Building a superpotential for a sum of two powers in two dimensions, one function at a time

In the continuum in two dimensions, H = −∇² + V(r) (ħ = 1, mass ½), with V(r) = r² − 4/r^(3/2). Bound the lowest level E with m = 0 and with |m| = 2 by factorizing H. Errors are relative to the kinetic energy.

Bounds are rounded outwards (lower ones down, upper ones up). Errors come from the printed numbers, unless stated otherwise.

For m = 0 and any φ(r), let A = d/dr − 1/(2r) + φ. On reduced radial functions H = A†A + L, where L = V + φ′ + φ/r − φ², so E ≥ inf L (Barta), as A†A ≥ 0. If the solution of Au = 0 has a finite norm and energy, it gives the upper bound ⟨L⟩. Maximizing inf L is a convex problem. Of 34 candidate terms, each step adds the one that does best and can be rounded and proved in interval arithmetic, with near ties going to the shorter formula. A few of the others, picked by rank, are compared with it, using unrounded and uncertified optima. The tables give each step's bounds, L at a few radii, and the time to round and prove the lower bound. Errors are measured from the middle of the node count's interval.

1. Alone, 1/√r leaves an error of 130%. With φ = 12/√r, L = 2/r^(3/2) − 144/r + r² ≥ −110592, tightest at r ≈ 0.00043.
2. Adding a constant removes 94% of the error. That gain would be 95% as large with r/√(0.000001 + r²), 73% with r e^(−40000r²) and under 1% with r. With φ = 8/√r + 96, L = 32/r − 1536/√r − 9216 + r² ≥ −27648, tightest at r ≈ 0.0017.
3. Adding 1/(0.005 + r) removes 87% of the error. That gain would be 93% as large with e^(−500r), 39% with 1/r^(3/4) and under 1% with r. With φ = 8/√r + 121 − 0.215/(0.005 + r), L = 57/r − 1936/√r − 14641 + r² − 0.215/(r(0.005 + r)) + 3.44/(√r (0.005 + r)) + 52.03/(0.005 + r) + 0.168775/(0.005 + r)² ≥ −23270, tightest at r ≈ 0.00087 and 0.0077.

A validated node count gives −22617.6 < E < −22617.5, with a kinetic energy near 67800.
step | lower | error | upper | error | L(0.0002) | L(0.0014) | L(0.0038) | L(0.0084) | L(0.02) | time
1 | −110592 | 130% | not found | – | −12893 | −64677 | −29357 | −14545 | −6493 | 20 ms
2 | −27648 | 7.4% | not found | – | 42172 | −27410 | −25712 | −22166 | −18477 | 20 ms
3 | −23270 | 0.96% | not found | – | −10242 | −23049 | −23043 | −23265 | −22586 | 70 ms

Refitting without one term multiplies the final unrounded error by ∞ (1/√r), 31 (a constant) and 8.0 (1/(0.005 + r)).

For |m| = 2, L = V + φ′ + 5φ/r − φ².

1. Alone, 1/√r leaves an error of 31%. Using 1/r^(3/4) instead would make it 1.3 times as large, and using 1/r instead would make it 1.7 times as large. With φ = 2/√r, L = 5/r^(3/2) − 4/r + r² ≥ 1.89, tightest at r ≈ 1.1. Here u = r^(5/2) exp(−4√r).
2. Adding r removes 98% of the error. That gain would be 95% as large with r/√(25 + r²). With φ = 0.952/√r + 0.92r, L = 0.284/r^(3/2) − 0.906304/r + 5.52 − 1.75168√r + 0.1536r² ≥ 3.27, tightest at r ≈ 1.5. Here u = r^(5/2) exp(−1.904√r − 0.46r²).
3. Adding r e^(−0.25r²) removes 96% of the error. That gain would be 97% as large with r/(4 + r²). With φ = 25/(26√r) + 0.9459r − 0.05137r e^(−0.25r²), L = 17/(52r^(3/2)) − 625/(676r) + 5.6754 − 9459√r/5200 + 0.10527319r² − 0.30822e^(−0.25r²) + 5137√r e^(−0.25r²)/52000 + 0.122866766r²e^(−0.25r²) − 0.0026388769r²e^(−0.5r²) ≥ 3.29458, tightest at r ≈ 0.57, 1.2 and 2.1.

A validated node count gives 3.29556086 < E < 3.29556088, with a kinetic energy near 4.55.
step | lower | error | upper | error | L(0.4) | L(0.88) | L(1.3) | L(1.8) | L(3) | time
1 | 1.89 | 31% | 8.26 | 109% | 9.92 | 2.29 | 1.99 | 3.09 | 8.63 | 10 ms
2 | 3.27 | 0.56% | 3.29574 | 0.0039% | 3.294 | 3.310 | 3.277 | 3.282 | 3.621 | 40 ms
3 | 3.29458 | 0.022% | 3.2955633 | 0.000053% | 3.30506 | 3.29531 | 3.29464 | 3.29497 | 3.3288 | 90 ms

At step 3 the dual optimum (uncertified), the lowest-energy distribution that these terms can't rule out, puts probabilities 0.125, 0.628 and 0.247 at r ≈ 0.575, 1.23 and 2.08. Its ⟨r⟩ ≈ 1.36 and ⟨V⟩ ≈ −1.26 compare with the true 1.36 and −1.25.